A Delsarte–Yudin test of the axes through an eigenspace embedding of the point graph of a generalized hexagon of order (1, 4) as a ground state of 1/(r² + 2) on ℝP¹⁹

N = 42 undirected axes in ℝ²⁰ act as classical particles. Two at an angle θ have the distance r = sin θ. The energy E sums 1/(r² + 2) over all 861 pairs, and E₀ is its minimum. The candidate is the axes through the vertices of the point graph of a generalized hexagon of order (1, 4), which is distance-regular with intersection array {5, 4, 4; 1, 1, 5}, projected on the eigenspace −2 of its adjacency matrix and normalized.

Bounds are rounded outwards (lower ones down, upper ones up). Unlike other decimals, differences from a bound (also as percentages) use its printed value.

A vertex has 5, 20, 16 others at graph distances 1, 2, 3. The eigenvalue equation for the inner products t_i at distance i reads 5t₁ = −2, 1 + 4t₂ = −2t₁, t₁ + 4t₃ = −2t₂, so they are −2/5, −1/20, 1/8. Their squares sum to 21/10 over all vertices, which confirms the dimension 42/(21/10) = 20. For axes these inner products are squared.

With t = cos²θ, a pair has f(t) = 1/(3 − t). The zonal polynomials of ℝP¹⁹ are P₁ = (20t − 1)/19, P₂ = (176t² − 44t + 1)/133, P₃ = (5824t³ − 3120t² + 360t − 5)/3059, P₄ = (6656t⁴ − 5824t³ + 1456t² − 104t + 1)/2185, P₅ = (34816t⁵ − 43520t⁴ + 17920t³ − 2800t² + 140t − 1)/6555, … Decimals are calculated from unrounded values, and then rounded.
t | partners n | f | P₁ | P₂ | P₃ | P₄ | P₅
1/400 | 20 | 400/1199 | −1/20 | 67/10000 | −0.0013467 | 0.00034280 | −0.00010179
1/64 | 16 | 64/191 | −11/304 | 13/4864 | −67/1789952 | −0.00013334 | 8.6911×10⁻⁵
4/25 | 5 | 25/71 | 11/95 | −137/11875 | −7627/6828125 | 0.00097967 | −0.00026701
So E/N = ½ Σ n f = 6.897023. The candidate's structure factors S_k = 1 + Σ n P_k are S₁ = 0, S₂ = 1701/1520, S₃ = 0.96688, S₄ = 1.0096, S₅ = 0.99802, so it's a 1-design. Any configuration's S_k are sums of squares, and for h = Σ c_k P_k,
2E/N = 42c₀ − h(1) + Σ n (f − h) + Σ_(k≥1) c_k S_k.
A bound needs h ≤ f and c₁, c₂, … ≥ 0.

Interpolating f at its own 1/400, 1/400, 1/64, 1/64, 4/25, 4/25 gives Newton coefficients 400/1199, 0.1112965, 0.03729308, 0.01249611, 0.004400039, 0.001549309, and h = 0.3391607 + 0.1153045 P₁ + 0.03389734 P₂ + 0.008838394 P₃ + 0.001980361 P₄ + 0.000291697 P₅. It proves E₀/N ≥ 6.87263, and misses the candidate by (c₂S₂ + c₃S₃ + c₄S₄ + c₅S₅)/2 ≈ 0.0244.

With S₁ = 0 the 41 partners have the mean t = 11/410, so Jensen's inequality suggests a tangent nearby. At t = 1/30, f = 30/89 and f′ = 900/7921, so the tangent is h = 2685/7921 + (855/7921) P₁. The slack f − h = (900/7921)(t − 1/30)²/(3 − t) is nonnegative on [0, 1). Hence E₀/N ≥ (42c₀ − h(1))/2 = (42 × 2685/7921 − 3540/7921)/2, and
6.89496 ≤ E₀/N ≤ 6.89703.

These bounds differ by 0.00207, which is 3.7% of the 0.0558 saved over random positions. Of the slack, 17.5% comes from t = 1/400, 4.6% from t = 1/64 and 77.9% from t = 4/25. The candidate is not a ground state: numerical descent reaches a verified E/N ≤ 6.89506, which is below the candidate's E/N by 0.00196, or 95% of the gap. So 6.89496 ≤ E₀/N ≤ 6.89506.